Building the Kantorovich potential of three electrons on 7 sites of a diamond lattice

A finite lattice model has three electrons, at most one per site. With coordinates in units of 1/√3, the sites are A (3,1,0), B (1,3,0), C (0,0,1), D (2,2,1), E (1,1,2), F (3,3,2), G (0,2,3). The screened pair energy 200 exp(−r/2)/r is rounded to w = 121, 54, 40, 23 at squared distances r² = 1, 8/3, 11/3, 19/3. The mean occupations are ρ = A 0.2, B 0.5, C 0.7, D 0.2, E 0.3, F 0.6, G 0.5. A plan is a mixture of configurations (lists of occupied sites) with these means, and V is the least mean repulsion of any plan. No quantum state with these occupations has less.

The pair energies are
   B  C   D   E   F   G
A 54 40 121  54  54  23
B    40 121  54  54  40
C        54 121  23  54
D           121 121  54
E                54 121
F                    40

Given any potential u on the sites, call a configuration's repulsion minus its sum of u its net energy. If c is the lowest of the 35 net energies, averaging gives V ≥ c + Σ u_i ρ_i. Start from the potential of ρ less the one unit of charge nearest the site (its own first), rounded: u = A 83, B 91, C 80, D 162, E 155, F 79, G 86. The lowest is ABE, with c = 162 − 83 − 91 − 155 = −167, so V ≥ −167 + 287.4 = 120.4.

If every lowest configuration has at most k electrons in a set S, but ρ(S) > k, raising u on S by δ gains δ(ρ(S) − k), until a fuller configuration ties. Each step scans many sets for an S with a large gain. It lists the configurations that are lowest, then one that ties with them soonest and its present net energy.
1. S = ABCFG has ρ = 2.5 but gets 2 from ABE. ABG has 3 there, at 117 − 83 − 91 − 86 = −143, so δ = 24. Now u = (107, 115, 104, 162, 155, 103, 110), c = −215, V ≥ 132.4.
2. S = ACF has ρ = 1.5 but gets 1 from ABE, ABG. ACF has 3 there, at 117 − 107 − 104 − 103 = −197, so δ = 18/2 = 9. Now u = (116, 115, 113, 162, 155, 112, 110), c = −224, V ≥ 136.9.
3. S = EFG has ρ = 1.4 but gets 1 from ABE, ABG, ACF. AEF has 2 there, at 162 − 116 − 155 − 112 = −221, so δ = 3. Now u = (116, 115, 113, 162, 158, 115, 113), c = −227, V ≥ 138.1.
4. S = BCDEFG has ρ = 2.8 but gets 2 from ABE, ABG, ACF, AEF, AFG. BCF has 3 there, at 117 − 115 − 113 − 115 = −226, so δ = 1. Now u = (116, 116, 114, 163, 159, 116, 114), c = −229, V ≥ 138.9.
5. S = CEFG has ρ = 2.1 but gets at most 2 from ABE, ABG, ACF, AEF, AFG, BCF, BEF, CDG. CFG has 3 there, at 117 − 114 − 116 − 114 = −227, so δ = 2. Now u = (116, 116, 116, 163, 161, 118, 116), c = −233, V ≥ 139.1.
6. S = ABCEG has ρ = 2.2 but gets 2 from ACF, AEF, AFG, BCF, BEF, CDG, CFG. ABE has 3 there, at 162 − 116 − 116 − 161 = −231, so δ = 2. Now u = (118, 118, 118, 163, 163, 118, 118), c = −237, V ≥ 139.5.

The lowest configurations can now be mixed into ρ, and such a plan attains the bound:
probability | configuration | repulsion | sum of u
0.3 | CFG | 23 + 54 + 40 = 117 | 354
0.2 | ABE | 54 + 54 + 54 = 162 | 399
0.2 | BCF | 40 + 54 + 23 = 117 | 354
0.2 | CDG | 54 + 54 + 54 = 162 | 399
0.1 | BEF | 54 + 54 + 54 = 162 | 399
Hence V = 0.3·117 + 0.2·162 + 0.2·117 + 0.2·162 + 0.1·162 = 139.5, which is 77.34 below the mean field, Σ_{i<j} w_ij ρ_i ρ_j = 216.84. Relative to that 77.34, the gap was 25% initially, 9.2% after step 1, 1.8% after step 3 and 0.52% after step 5.

Other starting points would have given:
trial potential | u, rounded | lowest | V ≥ | gap
zero | 0, 0, 0, 0, 0, 0, 0 | ABG, ACF, ACG, AFG, BCF, CFG | 117 | 29%
the Hartree potential Σ_{j≠i} w_ij ρ_j | 139, 132, 116, 258, 240, 114, 134 | ABE | 85 | 70%
the Fermi–Amaldi potential, 2/3 of Σ_{j≠i} w_ij ρ_j | 93, 88, 77, 172, 160, 76, 89 | ABE | 110 | 38%